A one-dimensional cluster A₂BC with contact forces

The real line holds two bosons A of mass 1, one particle B of mass 2 and one particle C of mass 2. H = Σpᵢ²/2mᵢ + Σgᵢⱼδ(xᵢ − xⱼ) over six pairs (ħ = 1), where g(AA) = 2, g(AB) = 0, g(AC) = −3 and g(BC) = −1. Is A₂BC stable, and where is the bottom E of its spectrum?

Decimal bounds, including those on the margin of stability, are rounded outwards (lower ones down, upper ones up). Percentages come from the printed bounds.

A pair of reduced mass μ has the cusp exp(−κ|x|), with κ = −μg: κ(AA) = −2 × 1/2 = −1, κ(AB) = 0 × 2/3 = 0, κ(AC) = 3 × 2/3 = 2 and κ(BC) = 1 × 1 = 1. So AC is bound at −½ × 2 × 3 = −3 and BC is bound at −½ × 1 × 1 = −1/2.

Hall–Post: the internal kinetic energy is the sum of the pairs' relative ones with weights (mᵢ + mⱼ)/6, and each weight divides that pair's energy. Dropping the AA repulsion leaves E ≥ −2 × 3/(1/2) − (1/2)/(2/3) = −51/4 = −12.7500.

Barta: E is at least the least Hψ/ψ of any positive ψ. The product ψ of the six cusps cancels every δ, and decays in each gap at the rate a = Σκ of the pairs spanning it. With vᵢ = −∂ᵢ ln ψ/mᵢ, the six orderings up to reflection have
ordering | a | v | Hψ/ψ = −Σ½mv² | probability
AABC | 1, 4, 5 | −1, −3, −1/2, 5/2 | −1/2 − 9/2 − 1/4 − 25/4 = −23/2 | 1/30
AACB | 1, 4, 1 | −1, −3, 3/2, 1/2 | −1/2 − 9/2 − 9/4 − 1/4 = −15/2 | 1/6
ABAC | 1, 2, 5 | −1, −1/2, −3, 5/2 | −1/2 − 1/4 − 9/2 − 25/4 = −23/2 | 1/15
ABCA | 1, 2, 1 | −1, −1/2, 1/2, 1 | −1/2 − 1/4 − 1/4 − 1/2 = −3/2 | 1/3
ACAB | 1, 2, 1 | −1, −1/2, 1, 1/2 | −1/2 − 1/4 − 1/2 − 1/4 = −3/2 | 1/3
BAAC | 1, 2, 5 | −1/2, −1, −3, 5/2 | −1/4 − 1/2 − 9/2 − 25/4 = −23/2 | 1/15
The least value, in AABC, ABAC and BAAC, proves E ≥ −23/2 = −11.5000. The probabilities go as 1/Πa, and averaging gives E ≤ −25/6 ≤ −4.1666.

The v need not be a gradient. Squaring ∂ᵢ + mᵢvᵢ proves E ≥ −max Σ½mv² whenever the separation speeds of two neighbours, before and after their exchange, add up to at least −2g: −4 for AA, 0 for AB, 6 for AC and 2 for BC. The optimum rounds to this, with v reversed and negated in mirror images.
ordering | v | Σ½mv²
AABC | −0.12, −2.12, −0.59, 1.7 | 5.4925
AACB | −0.72, −2.72, 1, 0.71 | 5.4625
ABAC | −0.6, −0.46, −1.99, 1.76 | 5.46925
ABCA | −1.8, −0.69, 0.31, 2.56 | 5.469
ACAB | −2.47, −0.43, 1.85, 0.74 | 5.4942
BAAC | −0.23, −0.37, −2.37, 1.59 | 5.4579
In ACAB, for instance, AC has 2.04 + 3.96 = 6 with CAAB, CA has 2.28 + 3.72 = 6 with AACB and AB has −1.11 + 1.11 = 0 with ACBA. Hence E ≥ −5.4942.

For an upper bound, let the rate in a gap depend freely on the two groups that it separates: a = 1.6 for A–ABC, 1.2 for B–A₂C, 4.3 for C–A₂B, 3.9 for A₂–BC and 2.5 for AB–AC.
ordering | probability, rounded to sum to 1 | v | Σ½mv² | contacts Σga
AABC | 0.0555 | −1.6, −2.3, −0.2, 2.15 | 8.588 | 3.2 − 4.3 = −1.1
AACB | 0.1990 | −1.6, −2.3, 1.35, 0.6 | 6.108 | 3.2 − 11.7 − 1.2 = −9.7
ABAC | 0.0866 | −1.6, −0.45, −1.8, 2.15 | 7.725 | −12.9
ABCA | 0.2329 | −1.6, −0.45, 0.45, 1.6 | 2.965 | −2.5 − 4.8 = −7.3
ACAB | 0.3105 | −1.6, −0.45, 1.3, 0.6 | 2.688 | −4.8 − 7.5 = −12.3
BAAC | 0.1155 | −0.6, −1.3, −1.8, 2.15 | 7.448 | 5 − 12.9 = −7.9
The unrounded entries give E ≤ −4.7933, and sums of 3, 8 and 24 such functions, with identical particles told apart and then symmetrized, give −4.9479, −4.9791 and −5.0022 (1.4 s).

Against E ≤ −5.0022, relative gaps are 155% for Hall–Post, 130% for Barta and 9.4% for the unrounded v, whose bound is −5.4734 (20 ms). Dropping the AA repulsion lowers that to −6.813. Uncertified, the optimum's multipliers (and the trial state) give probability 0.220 (0.278) to ACAB, 0.179 (0.217) to ABCA and 0.212 (0.202) to AACB, the trial state's three likeliest orderings, while ⟨δ⟩ is 0.30 (0.60) for AA, 0.60 (0.72) for AB, 1.73 (1.68) for AC and 1.18 (1.11) for BC.

The same bound on the fragments gives thresholds of at least −4.8890 for B + A₂C, at least −3.5816 for A + ABC, −3 for AB + AC, −1/2 for A₂ + BC and 0 for C + A₂B. So A₂BC is stable, by at least 0.1132, or about 2.3% of |E|.